The order of the low levels of BeH₂⁴⁺ (line, R = 0.8 bohr)

Two electrons move in the continuum around fixed nuclei: H(1), Be and H(2) lie on a line in that order, with spacing R, where R = 0.8. In atomic units Ĥ = h₁ + h₂ + 1/r₁₂, with h = −∇²/2 − 1/r_H(1) − 4/r_Be − 1/r_H(2). Energies omit the nuclear repulsion, 2·4/0.8 + 1/1.6 = 10.625. The point group is D∞h, of whose rotations about the z axis only multiples of 45° are used to sort the states. Levels are numbered 1¹Σg⁺, 2¹Σg⁺, … in each sector. How much of their order can be proved?

Bounds are rounded outwards (lower ones down, upper ones up). Gaps come from the printed numbers.

The states of h below −0.92 are counted by the eigenvalues above 1 of its Birman–Schwinger kernel. Expanding that in 1950 Sturmians, with a bound on the rest, shows that eigenvalue number 31 is at most 0.906, so there are only 30: 6×σg + 4×σu + 4×πu + 2×πg + 2×δg + δu + φu. Gaussian orbitals |i⟩ approximate those, and 3×σg + 2×πu + 2×σu + πg + δg more allow for correlation. Bounds on their residuals prove h ≥ Σ eᵢ|i⟩⟨i| − 0.92(1 − P), where P projects on all 43. These are the main ones used below, with their radius about the centre of charge, their mean inverse distance from each kind of centre (which shows where they sit) and their e:

orbital | √⟨r²⟩ | ⟨1/r_H(1)⟩ | ⟨1/r_Be⟩ | e
1σg | 0.429 | 1.26 | 4.01 | −10.500
1σu | 1.01 | 1.41 | 1.27 | −4.492
2σg | 1.30 | 1.00 | 1.32 | −3.710
1πu | 1.11 | 0.89 | 1.20 | −3.686
3σg | 1.7 | 0.83 | 0.72 | −2.207
1πg | 1.9 | 0.66 | 0.65 | −2.004
2σu | 2.4 | 0.60 | 0.60 | −1.942
1δg | 2.0 | 0.55 | 0.61 | −1.866
2πu | 2.5 | 0.49 | 0.58 | −1.768
4σg | 2.7 | 0.48 | 0.60 | −1.741

Without repulsion a configuration has its bare energy, the sum of its e. A state with an electron outside P is only known to lie above −10.500 − 0.92 = −11.420, a ceiling on every bound from these orbitals. Bazley's projection restores part of the repulsion: by Cauchy–Schwarz, 1/r₁₂ is at least the operator that is (Q r₁₂ Q)⁻¹ on a set Q of configurations and 0 elsewhere, so that replacement lowers every level. Here Q holds all 1849 products, and the true Ĥ in the same space gives upper bounds (35 s). Each gap is relative to the level's distance below the one-electron ion at −10.498.

level | leading configuration (uncertified) | its bare energy | lower | upper | gap
1¹Σg⁺ | (1σg)² 98% | −10.500 − 10.500 = −21.000 | −18.795 | −18.627 | 2.1%
1³Σu⁺ | 1σg 1σu 98% | −10.500 − 4.492 = −14.992 | −13.946 | −13.928 | 0.52%
1¹Σu⁺ | 1σg 1σu 97% | −10.500 − 4.492 = −14.992 | −13.789 | −13.737 | 1.6%
1³Σg⁺ | 1σg 2σg 98% | −10.500 − 3.710 = −14.210 | −13.347 | −13.336 | 0.39%
1³Πu | 1σg 1πu 97% | −10.500 − 3.686 = −14.186 | −13.203 | −13.187 | 0.60%
2¹Σg⁺ | 1σg 2σg 93% | −10.500 − 3.710 = −14.210 | −13.165 | −13.109 | 2.1%
1¹Πu | 1σg 1πu 95% | −10.500 − 3.686 = −14.186 | −13.093 | −13.056 | 1.4%
2³Σg⁺ | 1σg 3σg 94% | −10.500 − 2.207 = −12.707 | −12.055 | −12.037 | 1.2%
3¹Σg⁺ | 1σg 3σg 94% | −10.500 − 2.207 = −12.707 | −12.049 | −12.029 | 1.3%
2³Σu⁺ | 1σg 2σu 94% | −10.500 − 1.942 = −12.442 | −11.926 | −11.910 | 1.1%
1³Πg | 1σg 1πg 95% | −10.500 − 2.004 = −12.504 | −11.914 | −11.897 | 1.2%
1¹Πg | 1σg 1πg 94% | −10.500 − 2.004 = −12.504 | −11.912 | −11.894 | 1.3%
2¹Σu⁺ | 1σg 2σu 90% | −10.500 − 1.942 = −12.442 | −11.895 | −11.864 | 2.3%
1³Δg | 1σg 1δg 94% | −10.500 − 1.866 = −12.366 | −11.818 | −11.801 | 1.3%
1¹Δg | 1σg 1δg 94% | −10.500 − 1.866 = −12.366 | −11.816 | −11.799 | 1.3%
3³Σg⁺ | 1σg 4σg 93% | −10.500 − 1.741 = −12.241 | −11.787 | −11.773 | 1.1%
2³Πu | 1σg 2πu 91% | −10.500 − 1.768 = −12.268 | −11.772 | −11.757 | 1.2%
4¹Σg⁺ | 1σg 4σg 85% | −10.500 − 1.741 = −12.241 | −11.742 | −11.711 | 2.6%
2¹Πu | 1σg 2πu 85% | −10.500 − 1.768 = −12.268 | −11.739 | −11.715 | 2.0%

The same calculation puts every other level at −11.420 or above, so exactly 6·1 + 4·2 + 5·3 + 4·6 = 53 states lie lower, counting each level's spin and spatial degeneracy. The proved order is 1¹Σg⁺ < 1³Σu⁺ < 1¹Σu⁺ < 1³Σg⁺ < 1³Πu < 2¹Σg⁺ < 1¹Πu < {2³Σg⁺, 3¹Σg⁺} < {2³Σu⁺, 1³Πg, 1¹Πg, 2¹Σu⁺} < {1³Δg, 1¹Δg} < 3³Σg⁺ < 2³Πu < {4¹Σg⁺, 2¹Πu}, with chains of overlapping enclosures in braces. Within braces, 2³Σu⁺ and 1³Πg lie below 2¹Σu⁺. Repulsion puts 3³Σg⁺ below 2¹Πu, although 1σg 4σg starts 0.027 above 1σg 2πu.

Separate Temple–Lehmann bounds with correlated Gaussians narrow 1¹Σg⁺ to [−18.636474, −18.6364613], 1³Σu⁺ to [−13.931536, −13.931405], 1¹Σu⁺ to [−13.7433880, −13.7433612] and 2¹Σg⁺ to [−13.11739, −13.11726].

Where one configuration makes up at least half of both a triplet and a singlet of the same symmetry, the best of these enclosures test Hund's rule. The means are those of the pure configuration in each spin:

configuration | levels | ⟨r₁₂⟩ | ⟨1/r₁₂⟩ | singlet − triplet | lower level
1σg 1σu | 1³Σu⁺, 1¹Σu⁺ | 1.07, 0.958 | 1.10, 1.35 | [0.1880170, 0.1881748] | triplet
1σg 2σg | 1³Σg⁺, 2¹Σg⁺ | 1.28, 1.25 | 0.907, 1.19 | [0.21861, 0.22974] | triplet
1σg 1πu | 1³Πu, 1¹Πu | 1.14, 1.05 | 1.05, 1.25 | [0.094, 0.147] | triplet
1σg 3σg | 2³Σg⁺, 3¹Σg⁺ | 1.66, 1.66 | 0.711, 0.728 | [−0.012, 0.026] | undecided
1σg 2σu | 2³Σu⁺, 2¹Σu⁺ | 2.24, 2.23 | 0.557, 0.615 | [0.015, 0.062] | triplet
1σg 1πg | 1³Πg, 1¹Πg | 1.82, 1.81 | 0.645, 0.655 | [−0.015, 0.020] | undecided
1σg 1δg | 1³Δg, 1¹Δg | 1.94, 1.94 | 0.602, 0.609 | [−0.015, 0.019] | undecided
1σg 4σg | 3³Σg⁺, 4¹Σg⁺ | 2.59, 2.58 | 0.486, 0.557 | [0.031, 0.076] | triplet
1σg 2πu | 2³Πu, 2¹Πu | 2.40, 2.38 | 0.537, 0.595 | [0.018, 0.057] | triplet